The order of the low levels of BHeH⁶⁺ (line with spacings R and 2R, R = 1 bohr)

Two electrons move in the continuum around fixed nuclei: B, H and He lie on a line in that order, with spacings R and 2R, where R = 1. In atomic units Ĥ = h₁ + h₂ + 1/r₁₂, with h = −∇²/2 − 5/r_B − 1/r_H − 2/r_He. Energies omit the nuclear repulsion, 5/1 + 2/2 + 10/3 ≈ 9.333. The point group is C∞v, of whose rotations about the z axis only multiples of 45° are used to sort the states. Levels are numbered 1¹Σ⁺, 2¹Σ⁺, … in each sector. How much of their order can be proved?

Bounds are rounded outwards (lower ones down, upper ones up). Gaps come from the printed numbers.

The states of h below −1.95 are counted by the eigenvalues above 1 of its Birman–Schwinger kernel. Expanding that in 1518 Sturmians, with a bound on the rest, shows that eigenvalue number 19 is at most 0.961, so there are only 18: 8×σ + 4×π + δ. Gaussian orbitals |i⟩ approximate those, and 7×σ + 3×π + δ more allow for correlation. Bounds on their residuals prove h ≥ Σ eᵢ|i⟩⟨i| − 1.95(1 − P), where P projects on all 33. These are the main ones used below, with their radius about the centre of charge, their mean inverse distance from each kind of centre (which shows where they sit) and their e:

orbital | √⟨r²⟩ | ⟨1/r_B⟩ | ⟨1/r_H⟩ | ⟨1/r_He⟩ | e
1σ | 0.933 | 5.00 | 1.01 | 0.33 | −14.179
2σ | 0.849 | 1.26 | 1.77 | 0.46 | −5.524
1π | 1.27 | 1.30 | 0.87 | 0.34 | −4.622
3σ | 1.73 | 1.25 | 0.64 | 0.38 | −4.305
4σ | 2.1 | 0.47 | 0.57 | 1.81 | −4.215
5σ | 1.7 | 0.78 | 0.91 | 0.81 | −2.962
2π | 1.8 | 0.63 | 0.70 | 0.49 | −2.892

Without repulsion a configuration has its bare energy, the sum of its e. A state with an electron outside P is only known to lie above −14.179 − 1.95 = −16.129, a ceiling on every bound from these orbitals. Bazley's projection restores part of the repulsion: by Cauchy–Schwarz, 1/r₁₂ is at least the operator that is (Q r₁₂ Q)⁻¹ on a set Q of configurations and 0 elsewhere, so that replacement lowers every level. Here Q holds all 1089 products, and the true Ĥ in the same space gives upper bounds (10 s). Each gap is relative to the level's distance below the one-electron ion at −14.173.

level | leading configuration (uncertified) | its bare energy | lower | upper | gap
1¹Σ⁺ | (1σ)² 98% | −14.179 − 14.179 = −28.358 | −25.593 | −25.371 | 2.0%
1³Σ⁺ | 1σ 2σ 95% | −14.179 − 5.524 = −19.703 | −18.704 | −18.687 | 0.38%
2¹Σ⁺ | 1σ 2σ 90% | −14.179 − 5.524 = −19.703 | −18.594 | −18.555 | 0.89%
2³Σ⁺ | 1σ 4σ 90% | −14.179 − 4.215 = −18.394 | −18.003 | −17.989 | 0.37%
3¹Σ⁺ | 1σ 4σ 85% | −14.179 − 4.215 = −18.394 | −17.984 | −17.964 | 0.53%
1³Π | 1σ 1π 97% | −14.179 − 4.622 = −18.801 | −17.714 | −17.694 | 0.57%
1¹Π | 1σ 1π 94% | −14.179 − 4.622 = −18.801 | −17.619 | −17.581 | 1.1%
3³Σ⁺ | 1σ 3σ 91% | −14.179 − 4.305 = −18.484 | −17.491 | −17.474 | 0.51%
4¹Σ⁺ | 1σ 3σ 87% | −14.179 − 4.305 = −18.484 | −17.367 | −17.325 | 1.3%
2³Π | 1σ 2π 92% | −14.179 − 2.892 = −17.071 | −16.515 | −16.489 | 1.1%
2¹Π | 1σ 2π 89% | −14.179 − 2.892 = −17.071 | −16.499 | −16.468 | 1.4%
4³Σ⁺ | 1σ 5σ 88% | −14.179 − 2.962 = −17.141 | −16.483 | −16.445 | 1.7%
5¹Σ⁺ | 1σ 5σ 92% | −14.179 − 2.962 = −17.141 | −16.431 | −16.370 | 2.8%

The same calculation puts every other level at −16.324 or above, so exactly 5·1 + 2·2 + 4·3 + 2·6 = 33 states lie lower, counting each level's spin and spatial degeneracy. The proved order is 1¹Σ⁺ < 1³Σ⁺ < 2¹Σ⁺ < 2³Σ⁺ < 3¹Σ⁺ < 1³Π < 1¹Π < 3³Σ⁺ < 4¹Σ⁺ < {2³Π, 2¹Π, 4³Σ⁺} < 5¹Σ⁺, with chains of overlapping enclosures in braces. Within braces, 2³Π lies below 4³Σ⁺. Repulsion puts 3¹Σ⁺ below 1¹Π, although 1σ 4σ starts 0.407 above 1σ 1π.

Separate Temple–Lehmann bounds with correlated Gaussians narrow 1¹Σ⁺ to [−25.3806043, −25.3805892], 1³Σ⁺ to [−18.689912, −18.689070], 2¹Σ⁺ to [−18.5599, −18.5577], 3¹Σ⁺ to [−17.9703, −17.9656], 1³Π to [−17.697545, −17.696929] and 4¹Σ⁺ to [−17.3332, −17.3296].

Where one configuration makes up at least half of both a triplet and a singlet of the same symmetry, the best of these enclosures test Hund's rule. The means are those of the pure configuration in each spin:

configuration | levels | ⟨r₁₂⟩ | ⟨1/r₁₂⟩ | singlet − triplet | lower level
1σ 2σ | 1³Σ⁺, 2¹Σ⁺ | 1.11, 1.07 | 1.07, 1.26 | [0.129170, 0.132212] | triplet
1σ 4σ | 2³Σ⁺, 3¹Σ⁺ | 2.73, 2.73 | 0.427, 0.457 | [0.0187, 0.0374] | triplet
1σ 1π | 1³Π, 1¹Π | 1.03, 0.977 | 1.17, 1.35 | [0.077929, 0.116545] | triplet
1σ 3σ | 3³Σ⁺, 4¹Σ⁺ | 1.24, 1.21 | 1.01, 1.21 | [0.1408, 0.1614] | triplet
1σ 2π | 2³Π, 2¹Π | 2.01, 2.01 | 0.611, 0.636 | [−0.010, 0.047] | undecided
1σ 5σ | 4³Σ⁺, 5¹Σ⁺ | 1.90, 1.88 | 0.713, 0.784 | [0.014, 0.113] | triplet